Blume–Capel model on the diamond lattice, with J₁, J₂, J₄, h and D

The infinite diamond lattice has sites (0,0,0), (1,1,1), repeated with periods (2,2,0), (2,0,2) and (0,2,2), with metric R² = x² + y² + z². Each site has a spin S = 0 or ±1, and H = Σ J SᵢSⱼ + Σ D Sᵢ² − Σ h Sᵢ, counting each pair once, with couplings labelled by symmetry class.

class | R² | example | pairs per site
1 | 3 | (0,0,0) to (1,1,1) | 2
2 | 8 | (0,0,0) to (2,2,0) | 6
4 | 16 | (0,0,0) to (4,0,0) | 3

Bound the ground-state energy per site, E₀, for (J₁, J₂, J₄, h, D) = (10, 5, 1, 60, 17), (10, 6, 1, 37, 29), (8, 5, 1, 83, 11) and (−10, 5, 8, 73, 1).

With spatial averages M = ⟨S⟩, Q = ⟨S²⟩ and C = ⟨SᵢSⱼ⟩, the energy per site is E = 2J₁C₁ + 6J₂C₂ + 3J₄C₄ − hM + DQ. An inequality that holds in every state of a small cluster can be averaged over all the cluster's symmetry images. That makes it a linear constraint on these moments in any configuration, periodic or not. Below, a, b, c, … are the values on a cluster's sites, in order, and brackets give the classes of their pairs. Each step adds a constraint that the last optimum violates, and minimizes E again. The steps were picked from a wider search, with the final certificate known.

For (10, 5, 1, 60, 17), E = −60M + 17Q + 20C₁ + 30C₂ + 3C₄. Term by term, E ≥ −113 at the moments (M, Q, C₁, C₂, C₄) = (1, 0, −1, −1, −1).
On the site a (0,0,0), the integer N = a has ⟨N⟩ = M and ⟨N²⟩ = Q, so N(N−1) ≥ 0 gives L₁ = −M + Q ≥ 0. It was −1 at the last optimum; now linear programming gives E ≥ −96 at (1, 1, −1, −1, −1).
On the tetrahedron a (0,0,0), b (2,2,0), c (1,1,1), d (2,0,2) [ac, bc, cd in class 1; ab, ad, bd in 2], N = a+b+c+d has ⟨N⟩ = 4M and ⟨N²⟩ = 4Q + 6C₁ + 6C₂, so (N−1)(N−2) ≥ 0 gives L₂ = 1 − 6M + 2Q + 3C₁ + 3C₂ ≥ 0. It was −9; now E ≥ −26 at (1, 1, 1, 0, −1).
On the centred tetrahedron a (0,0,0), b (2,2,0), c (1,1,1), d (2,0,2), e (0,2,2) [ac, bc, cd, ce in 1; ab, ad, ae, bd, be, de in 2], N = a+b+c+d+e has ⟨N⟩ = 5M and ⟨N²⟩ = 5Q + 8C₁ + 12C₂, so (N−2)(N−3) ≥ 0 gives L₃ = 6 − 25M + 5Q + 8C₁ + 12C₂ ≥ 0. It was −6; now E ≥ −491/27 at (−2/27, 0, 14/27, −1, −1).
On the regular octahedron a (2,0,−2), b (2,−2,0), c (0,0,0), d (4,0,0), e (2,2,0), f (2,0,2) [ab, ac, ad, ae, bc, bd, bf, ce, cf, de, df, ef in 2; af, be, cd in 4], N = a+b+c+d+e+f has ⟨N⟩ = 6M and ⟨N²⟩ = 6Q + 24C₂ + 6C₄, so (N−2)(N−3) ≥ 0 gives L₄ = 1 − 5M + Q + 4C₂ + C₄ ≥ 0. It was −98/27; now E ≥ −109/8 at (5/8, 5/8, −1/8, 5/8, −1).
On the sites of L₃, N = a+b+2c+d+e has ⟨N⟩ = 6M and ⟨N²⟩ = 8Q + 16C₁ + 12C₂, so (N−2)(N−3) ≥ 0 gives L₅ = 3 − 15M + 4Q + 8C₁ + 6C₂ ≥ 0. It was −9/8; now E ≥ −58/5 at (2/5, 2/5, 1/10, 1/10, 1/5).
The certificate is E + 58/5 = (16/5)L₁ + (4/5)L₂ + (2/5)L₃ + 3L₄ + (9/5)L₅, in which no term is negative. From above, a search of periodic cells suggests S = +1 where 2x + z ≡ 0, 1 mod 5; otherwise S = 0 (10-site cell). Per cell SᵢSⱼ sums to 2 over 20, 6 over 60 and 6 over 30 pairs, which matches the optimum, so E₀ = −58/5.
Relative to the ordering energy (a uniformly random configuration’s energy minus this one’s), 34/3 + 58/5 = 344/15, the gap went 442%, 368%, 63%, 29%, 8.8%, 0, and dropping one constraint reopens it to 12% (L₁), 1.7% (L₂), 3.9% (L₃), 29% (L₄) or 8.8% (L₅). For general couplings the multipliers are (8J₄ + 3h + 7D − 9J₁ − 37J₂)/10 on L₁, (2J₁ + 36J₂ − 24J₄ − 4h + 4D)/5 on L₂, (J₂ + h − 3J₁ − 14J₄ − D)/10 on L₃, 3J₄ on L₄ and (2J₁ − 14J₂ + 16J₄ + h − D)/5 on L₅. Varying h alone, the proof holds for 56 ≤ h ≤ 61. Above 61 the structure is beaten by S = +1 where x + y − z ≡ 0, 5 mod 8; otherwise S = 0 (4-site cell), with moments (1/2, 1/2, 1/8, 1/4, 0).

For (10, 6, 1, 37, 29), E = −37M + 29Q + 20C₁ + 36C₂ + 3C₄. With L₁ to L₅, E ≥ −169/6 at (−5/6, 0, −1, −1, −1).
On (0,0,0), (2,2,0) [in class 2], (a+b)(a+b−1) ≥ 0 gives L₆ = −M + Q + C₂ ≥ 0. It was −1/6; now E ≥ −24 at (−3/4, 1/4, −1, −1, −1).
On (2,−2,0), (0,0,0), (2,0,2) [all pairs in class 2], (a+b+c)(a+b+c−1) ≥ 0 gives L₇ = −M + Q + 2C₂ ≥ 0. It was −1; now E ≥ −131/9 at (−4/9, 0, −1, −2/9, −1).
On (0,0,0), (1,1,1) [in class 1], (a+b)(a+b−1) ≥ 0 gives L₈ = −M + Q + C₁ ≥ 0. It was −5/9; now E ≥ −9 at (−3/8, 5/8, −1, −1/2, −1).
On (0,0,0), (2,2,0), (1,1,1) [ac, bc in 1; ab in 2], (a+b+c)(a+b+c−1) ≥ 0 gives L₉ = −3M + 3Q + 4C₁ + 2C₂ ≥ 0. It was −2; now E ≥ −3 at (0, 0, 0, 0, −1).
On the sites of L₄, N = a+b+c+d+e+f has ⟨N⟩ = 6M and ⟨N²⟩ = 6Q + 24C₂ + 6C₄, so (N−1)(N−2) ≥ 0 gives L₁₀ = 1 − 9M + 3Q + 12C₂ + 3C₄ ≥ 0. It was −2; now E ≥ −3/2 at (1/4, 1/4, 0, 0, 1/6).
On the sites of L₃, N = a+b+2c+d+e has ⟨N⟩ = 6M and ⟨N²⟩ = 8Q + 16C₁ + 12C₂, so (N−1)(N−2) ≥ 0 gives L₁₁ = 1 − 9M + 4Q + 8C₁ + 6C₂ ≥ 0. It was −1/4; now E ≥ −7/5 at (1/5, 1/5, 0, 0, 1/15).
The certificate is E + 7/5 = (46/5)L₇ + (52/5)L₈ + (8/5)L₉ + L₁₀ + (2/5)L₁₁. Take S = +1 where 2x + z ≡ 0 mod 5; otherwise S = 0 (10-site cell). Per cell SᵢSⱼ sums to 0 over 20, 0 over 60 and 2 over 30 pairs, which matches the optimum, so E₀ = −7/5.
Relative to the ordering energy, 58/3 + 7/5 = 311/15, the gap went 129%, 109%, 63%, 37%, 7.7%, 0.48%, 0, and dropping one constraint reopens it to 4.5% (L₇), 7.7% (L₉), 7.7% (L₁₀) or 0.48% (L₁₁). Dropping just L₈ costs nothing. As C₂ = (1/4)L₇ − L₈ + (1/4)L₉, any configuration within ε of E₀ has −(5/52)ε ≤ C₂ ≤ (5/32)ε.

For (8, 5, 1, 83, 11), E = −83M + 11Q + 16C₁ + 30C₂ + 3C₄. With L₁ to L₁₁, E ≥ −41 at (1, 1, 1/4, 1, −1).
On the sites of L₈, −a − b + ab ≥ −1 in all 3² states, so L₁₂ = 1 − 2M + C₁ ≥ 0. It was −3/4; now E ≥ −38 at (1, 1, 1, 1/2, 1).
On the sites of L₃, N = a+b+c+d+e has ⟨N⟩ = 5M and ⟨N²⟩ = 5Q + 8C₁ + 12C₂, so (N−3)(N−4) ≥ 0 gives L₁₃ = 12 − 35M + 5Q + 8C₁ + 12C₂ ≥ 0. It was −4; now E ≥ −32 at (1, 1, 1, 5/6, −1/3).
On (0,0,0), (4,0,0) [in class 4], −a − b + ab ≥ −1 in all 3² states, so L₁₄ = 1 − 2M + C₄ ≥ 0. It was −4/3; now E ≥ −385/13 at (11/13, 1, 1, 5/13, 9/13).
On the sites of L₄, N = a+b+c+d+e+f has ⟨N⟩ = 6M and ⟨N²⟩ = 6Q + 24C₂ + 6C₄, so (N−3)(N−4) ≥ 0 gives L₁₅ = 2 − 7M + Q + 4C₂ + C₄ ≥ 0. It was −9/13; now E ≥ −229/8 at (3/4, 1, 1/2, 7/16, 1/2).
On the sites of L₄, N = a+b+c+d+e+f has ⟨N⟩ = 6M and ⟨N²⟩ = 6Q + 24C₂ + 6C₄, so (N−4)(N−5) ≥ 0 gives L₁₆ = 10 − 27M + 3Q + 12C₂ + 3C₄ ≥ 0. It was −1/2; now E ≥ −343/12 at (2/3, 5/6, 1/3, 3/8, 1/3).
The certificate is E + 343/12 = 2L₁₂ + (7/4)L₁₃ + (3/4)L₁₄ + 2L₁₅ + (1/12)L₁₆. Take S = −1 where 3x + 5y − z ≡ 3 mod 24; S = 0 for 8, 16; otherwise S = +1 (12-site cell). Per cell SᵢSⱼ sums to 8 over 24, 27 over 72 and 12 over 36 pairs, which matches the optimum, so E₀ = −343/12.
Relative to the ordering energy, 22/3 + 343/12 = 431/12, the gap went 35%, 26%, 9.5%, 2.9%, 0.12%, 0, and dropping one constraint reopens it to 0.32% (L₁₂), 5.3% (L₁₃), 0.23% (L₁₄), 0.74% (L₁₅) or 0.12% (L₁₆). The simpler choice of S = 0 where 2x + z ≡ 0, 1 mod 6; otherwise S = +1 (6-site cell) has moments (2/3, 2/3, 5/12, 7/18, 4/9), so the certificate's nonzero terms are L₁₂ = 1/12 and L₁₄ = 1/9, and it lies 2·(1/12) + (3/4)·(1/9) = 1/4 above the lower bound.

For (−10, 5, 8, 73, 1), E = −73M + Q − 20C₁ + 30C₂ + 24C₄. With L₁ to L₁₆, E ≥ −207/4 at (1/2, 1, 1, 1/8, 0).
On the centred tetrahedron a (0,0,0), b (2,2,0), c (1,1,1), d (2,0,2), e (0,2,2), add these lines, whose means follow the arrows:
  2c − 2(a + b + d + e) → −6M
  −(ac + bc + cd + ce) → −4C₁
  ab + ad + ae + bd + be + de → 6C₂
Over 3⁵ states the least sum is −4, so L₁₇ = 2 − 3M − 2C₁ + 3C₂ ≥ 0. It was −9/8; now E ≥ −130/3 at (0, 2/3, 1, 0, −1).
On the sites of L₁₄, (a+b)(a+b−1) ≥ 0 gives L₁₈ = −M + Q + C₄ ≥ 0. It was −1/3; now E ≥ −43 at (0, 1, 1, 0, −1).
On the sites of L₁₇, add:
  2c − (a + b + d + e) → −2M
  2c² → 2Q
  −2(ac + bc + cd + ce) → −8C₁
  ab + ad + ae + bd + be + de → 6C₂
Over 3⁵ states the least sum is −2, so L₁₉ = 1 − M + Q − 4C₁ + 3C₂ ≥ 0. It was −2; now E ≥ −448/11 at (5/11, 1, 5/11, 1/11, −1/11).
On the regular octahedron a (2,0,−2), b (2,−2,0), c (0,0,0), d (4,0,0), e (2,2,0), f (2,0,2), add:
  −3(a + b + c + d + e + f) → −18M
  ab + ac + ad + ae + bc + bd + bf + ce + cf + de + df + ef → 12C₂
  af + be + cd → 3C₄
Over 3⁶ states the least sum is −7, so L₂₀ = 7 − 18M + 12C₂ + 3C₄ ≥ 0. It was −4/11; now E ≥ −81/2 at (1/2, 1, 1/2, 1/6, 0).
The certificate is E + 81/2 = (177/8)L₁₄ + 5L₁₇ + (5/2)L₁₉ + (5/8)L₂₀ + (3/2)(1 − Q). Take S = −1 at (0,0,0), (1,1,1); otherwise S = +1, with periods (2,0,2), (2,4,−2), (−2,4,2) (8-site cell). Per cell SᵢSⱼ sums to 8 over 16, 8 over 48 and 0 over 24 pairs, which matches the optimum, so E₀ = −81/2.
Relative to the ordering energy, 2/3 + 81/2 = 247/6, the gap went 27%, 6.9%, 6.1%, 0.55%, 0, and dropping one constraint reopens it to 43% (L₁₄), 2.0% (L₁₇), 6.1% (L₁₉) or 0.55% (L₂₀). For general couplings the multipliers are (6J₄ + 3h − 6J₁ − 30J₂)/8 on L₁₄, h − J₁ − 6J₂ − 6J₄ on L₁₇, (6J₂ + 6J₄ − h)/2 on L₁₉, (2J₁ + 10J₂ + 6J₄ − h)/8 on L₂₀ and (6J₂ + 6J₄ − h − 2D)/2 on (1 − Q). Varying h alone, the proof holds for 68 ≤ h ≤ 76.

The searches whose results were kept took 1 s.